Order of two Bloch levels at X in a tetragonal lattice with space group P4₂/mmc

A particle in the infinite continuum has H = −∇² + V, with

V = 0.1 C₁ − 0.05 C₂
C₁ = cos x + cos y
C₂ = cos x cos z − cos y cos z

The coordinates are the phases bᵢ·r of the cell's reciprocal basis, so ∇² = ∂x² + ∂y² + 1.5∂z², with energies in units of ħ²b₁²/2m. Reciprocal vectors G = (h, j, l) have integer entries, and |G|² = h² + j² + 1.5l².

At Bloch vector k = (1/2, 0, 0), sector A is even under (x, y, z) → (x, y, −z), and odd under (−x, y, z) and (−x, −y, −z). Sector B is even under (−x, −y, −z), (x, y, −z) and (x, −y, z). Bound their lowest levels, E_A and E_B, and Δ = E_B − E_A.

Bounds are rounded outwards (lower ones down, upper ones up). Percentages and bounds on Δ come from the printed numbers.

Term by term V ≥ −(0.1×2 + 0.05×2) = −0.3, and subdividing the cell proves V ≥ v = −0.201.

Sector A has symmetrized waves of kinetic energy 0.25, 1.25, 1.75, …, of which ten are needed.

function | kinetic energy t | mean square
f₁ = sin(x/2) | 0.25 | 1/2
f₂ = sin(x/2) cos y | 1.25 | 1/4
f₃ = sin(x/2) cos z | 1.75 | 1/4
f₄ = sin(3x/2) | 2.25 | 1/2
f₅ = sin(x/2) cos y cos z | 2.75 | 1/8
f₆ = sin(3x/2) cos y | 3.25 | 1/4
f₇ = sin(3x/2) cos z | 3.75 | 1/4
f₈ = sin(x/2) cos 2y | 4.25 | 1/4
f₉ = sin(3x/2) cos y cos z | 4.75 | 1/8
f₁₀ = sin(x/2) cos 2y cos z | 5.75 | 1/8

C₁f₁ = −(1/2) f₁ + f₂ + (1/2) f₄
C₂f₁ = −(1/2) f₃ − f₅ + (1/2) f₇
Vf₁ = −0.05 f₁ + 0.1 f₂ + 0.025 f₃ + 0.05 f₄ + 0.05 f₅ − 0.025 f₇
C₁f₂ = (1/2) f₁ − (1/2) f₂ + (1/2) f₆ + (1/2) f₈
C₂f₂ = −(1/2) f₃ − (1/2) f₅ + (1/2) f₉ − (1/2) f₁₀
Vf₂ = 0.05 f₁ − 0.05 f₂ + 0.025 f₃ + 0.025 f₅ + 0.05 f₆ + 0.05 f₈ − 0.025 f₉ + 0.025 f₁₀

So f₁ has energy θ = 0.25 − 0.05 = 0.2, and squared couplings (after normalization) w₂ = 0.1²/2 = 0.005, w₃ = 0.025²/2 = 0.0003125, w₄ = 0.05² = 0.0025, w₅ = 0.05²/4 = 0.000625 and w₇ = 0.025²/2 = 0.0003125. Orthogonal to f₁ and f₂, H ≥ t + v ≥ 1.75 − 0.201 = 1.549. So E = 0.1931 is a lower bound if the Schur complement of H − E on f₁ and f₂ is nonnegative. Each other function lowers that by at most the product of its couplings over t + v − E, which leaves 1/2 × [[a, b], [b, c]], with
a = 0.0069 − 0.0003125/1.3559 − 0.0025/1.8559 − 0.000625/2.3559 − 0.0003125/3.3559 ≥ 0.00496
c = 0.50345 − 0.0003125/1.3559 − (1/6400)/2.3559 − 0.00125/2.8559 − 0.00125/3.8559 − (1/6400)/4.3559 − (1/6400)/5.3559 ≥ 0.50232
|b| = |0.05 − 0.0003125/1.3559 − 0.0003125/2.3559| ≤ 0.04964
As a > 0 and ac ≥ b², E_A ≥ 0.1931. From above, f₁ + u f₂ has energy (0.2 + 0.1 u + 0.6 u²)/(1 + 0.5 u²), and u = −0.1 gives E_A ≤ 0.1951.

Sector B starts at t = 0.25, 1.25, 1.75, …, of which ten are needed.

function | t | mean square
g₁ = cos(x/2) | 0.25 | 1/2
g₂ = cos(x/2) cos y | 1.25 | 1/4
g₃ = cos(x/2) cos z | 1.75 | 1/4
g₄ = cos(3x/2) | 2.25 | 1/2
g₅ = cos(x/2) cos y cos z | 2.75 | 1/8
g₆ = cos(3x/2) cos y | 3.25 | 1/4
g₇ = cos(3x/2) cos z | 3.75 | 1/4
g₈ = cos(x/2) cos 2y | 4.25 | 1/4
g₉ = cos(3x/2) cos y cos z | 4.75 | 1/8
g₁₀ = cos(x/2) cos 2y cos z | 5.75 | 1/8

C₁g₁ = (1/2) g₁ + g₂ + (1/2) g₄
C₂g₁ = (1/2) g₃ − g₅ + (1/2) g₇
Vg₁ = 0.05 g₁ + 0.1 g₂ − 0.025 g₃ + 0.05 g₄ + 0.05 g₅ − 0.025 g₇
C₁g₂ = (1/2) g₁ + (1/2) g₂ + (1/2) g₆ + (1/2) g₈
C₂g₂ = −(1/2) g₃ + (1/2) g₅ + (1/2) g₉ − (1/2) g₁₀
Vg₂ = 0.05 g₁ + 0.05 g₂ + 0.025 g₃ − 0.025 g₅ + 0.05 g₆ + 0.05 g₈ − 0.025 g₉ + 0.025 g₁₀

Here θ = 0.25 + 0.05 = 0.3, and w₂ = 0.1²/2 = 0.005, w₃ = 0.025²/2 = 0.0003125, w₄ = 0.05² = 0.0025, w₅ = 0.05²/4 = 0.000625 and w₇ = 0.025²/2 = 0.0003125. Keeping g₁ and g₂, with E = 0.2928 below 1.75 − 0.201:
a = 0.0072 − 0.0003125/1.2562 − 0.0025/1.7562 − 0.000625/2.2562 − 0.0003125/3.2562 ≥ 0.00515
c = 0.5036 − 0.0003125/1.2562 − (1/6400)/2.2562 − 0.00125/2.7562 − 0.00125/3.7562 − (1/6400)/4.2562 − (1/6400)/5.2562 ≥ 0.50242
|b| = |0.05 + 0.0003125/1.2562 + 0.0003125/2.2562| ≤ 0.05039
As a > 0 and ac ≥ b², E_B ≥ 0.2928. From above, g₁ + u g₂ has energy (0.3 + 0.1 u + 0.65 u²)/(1 + 0.5 u²), and u = −0.1 gives E_B ≤ 0.2951.

So far 0.0977 ≤ Δ ≤ 0.102, which already puts A lower. Now let P project on a sector's n functions of least kinetic energy, listed above or not. Ritz's upper bound ignores the rest. Schur's lower bound keeps the couplings to them, but lowers V to −0.201 among them. Aronszajn's lowers W = V + 0.201 ≥ 0 to WP(PWP)⁻¹PW, and also bounds the second level, which Temple's inequality needs.

sector | n | Ritz (upper) | Schur | Aronszajn | Temple | (upper − best lower)/splitting | time
A | 1 | 0.2000 | 0.1922 | 0.1926 | 0.1901 | 7.4% | 4 ms
A | 3 | 0.1949 | 0.1931 | 0.1931 | 0.1914 | 1.8% | 4 ms
A | 7 | 0.1933277 | 0.1933232 | 0.1933232 | 0.1933088 | 0.0045% | 5 ms
A | 17 | 0.19332340 | 0.19332338 | 0.19332338 | 0.19332331 | 2.0×10⁻⁵% | 6 ms
B | 1 | 0.3000 | 0.2913 | 0.2916 | 0.2887 | 8.4% | 4 ms
B | 3 | 0.2948 | 0.2929 | 0.2929 | 0.2912 | 1.9% | 4 ms
B | 7 | 0.2931308 | 0.2931259 | 0.2931259 | 0.2931109 | 0.0049% | 5 ms
B | 17 | 0.29312620 | 0.29312618 | 0.29312618 | 0.29312609 | 2.0×10⁻⁵% | 6 ms

Hence 0.09980278 ≤ Δ ≤ 0.09980282, and A is lower. Among all the levels at this k (uncertified), E_A is band 1 and E_B is band 2.

First-order perturbation theory gives Δ = 0.1. Second order gives 0.2 − 0.005/1 − 0.0003125/1.5 − 0.0025/2 − 0.000625/2.5 − 0.0003125/3.5 ≈ 0.193202 for A, which is provably too low, by about 0.12% of |Δ|. For B it gives 0.3 − 0.005/1 − 0.0003125/1.5 − 0.0025/2 − 0.000625/2.5 − 0.0003125/3.5 ≈ 0.293202, which is provably too high, by about 0.076% of |Δ|.

Against E_B ≈ 0.293126186 (from a more precise calculation), at n = 7 the Ritz value, 0.293130715, is 0.000004529 too high and the Schur bound, 0.293125924, is 0.000000262 too low. The omitted part of the state has mean kinetic energy 4.6 and mean potential 0.03 (uncertified), where the bound assumes −0.201. Giving every omitted function the least of their kinetic energies, 4.25, makes the Schur bound 0.293125395, which multiplies its error by 3.0. Using the floor −0.3 instead makes the Schur bound 0.293125804, which multiplies its error by 1.5.